Torsional levels of acetyl isocyanate

Let φ be the O–C–N–C dihedral angle of acetyl isocyanate (SMILES CC(=O)N=C=O). In cm⁻¹, on 2π-periodic functions,

H = −(d/dφ)F(d/dφ) + V, F = 2.83 − 0.53 cos φ − 0.18 cos 2φ + 0.06 cos 3φ + 0.22 cos 4φ,
V = 712 − 292 cos φ − 425 cos 2φ − 12 cos 3φ + 17 cos 4φ.

V was fitted to MP2/def2-TZVP energies along a relaxed scan (rms error 3 cm⁻¹), and F to the inverse reduced moment of inertia; the rounded numbers define H. Let E₀ < E₁ < … be the levels whose states are even in φ. Bound the ground level E₀ and the spacings above it, and find what they prove about the shape of acetyl isocyanate. All claims are about this model, not about experiment.

Bounds, including derived ones, the tabulated min U and any figure marked "at least", are rounded outwards (lower ones down, upper ones up). Percentages come from the printed numbers.

Between 0° and 180°, V peaks at 98° (1170.8). The well at 0° has V = 0.00 and V″ = 1828.0, so its harmonic quantum is √(2·2.4000·1828.0) = 93.67 and its harmonic ground level 46.84. The well at 180° has V = 608.00 and V″ = 1028.0, so its harmonic quantum is √(2·3.3400·1028.0) = 82.87 and its harmonic ground level 649.44.

For any S(φ), Barta's inequality with exp S gives E₀ ≥ min U, where U = V − (FS′)′ − FS′². A cosine series S makes U a polynomial in cos φ, whose minimum is checked by Sturm's theorem.

S = 18.6 cos φ gives U ≈ 206.90 − 186.66 cos φ + 103.72 cos 2φ − 79.38 cos 3φ − 34.39 cos 4φ + 15.42 cos 5φ + 19.03 cos 6φ, with the minima 44.55 at 6° and 44.98 at 94°.

S = 18.6 cos φ + 0.06 cos 2φ gives a U with the minima 44.733 at 9° and 46.081 at 93°.

S = 5.7286 cos φ + 7.299 cos 2φ − 1.77 cos 3φ gives a U with the minima 45.509 at 9°, 45.588 at 56° and 45.569 at 147°.

cosines in S | best min U found | distance to the upper bound 45.672977, relative to the zero-point energy 45.7 | time
1 | 44.5 | 2.6% | 90 ms
2 | 44.73 | 2.1% | 100 ms
3 | 45.50 | 0.38% | 200 ms
4 | 45.6656 | 0.016% | 300 ms
6 | 45.67287 | 0.00023% | 500 ms

Excited levels need another argument. Keep cos mφ for m ≤ M. Within the omitted waves H ≥ 2.14m², and only the first 4 of them couple back, so a finite matrix bounds every level from below. That floor passes E₄ only from m ≈ √(648.3/2.14) = 17.4. The upper ends are Ritz values, and the results after this table use M = 32. Rows that would repeat the one above are left out.

M | E₀ | E₄ | time
8 | [−5, 49] | [307, 818] | 8 ms
12 | [45.55, 45.71] | [467, 676] | 10 ms
16 | [45.672953, 45.672988] | [593, 649] | 10 ms
20 | [45.672976, 45.672977] | [648.344214, 648.344215] | 20 ms

In this table Barta's bound with 4 cosines is passed at M = 16. The lowest harmonic level, 46.84, is too high by at least 1.1.

With E₁ in [226.3146, 226.3147], the spacing E₁ − E₀ is 180.64 to 180.65. The same truncation works in the other sector, where the bounds are subtracted before rounding. Among sin mφ, the lowest level is 91.512 to 91.513 above E₀. E₀ is about 1125.1 below the lowest peak, at 98°.

Which levels belong to the well at 180°? A Ritz vector's residual, over the certified distance to the neighbouring levels, bounds the error in any probability (Davis–Kahan), here by 2×10⁻⁵. The weights from 98° to 180°, with its symmetric images, are:

level | energy | weight
E₀ | [45.672976, 45.672977] | ≤ 0.001
E₁ | [226.3146, 226.3147] | ≤ 0.001
E₂ | [398.0893, 398.0894] | ≤ 0.001
E₃ | [561.9526, 561.9527] | ≤ 0.001
E₄ | [648.344214, 648.344215] | ≥ 0.999

So E₄ is the first of these levels to lie mostly in that range, and it is below the well's rim, 1170.8. That conformer of acetyl isocyanate is 602.67 to 602.68 cm⁻¹ above the ground level. Against the well at 0°, the minima alone would say 608.00, and the harmonic levels 602.60.

Gaps and ratios use the printed bounds unless stated. Intermediate decimals and uncertified values are each rounded from full precision, but the harmonic levels and the differences between wells use the printed ones.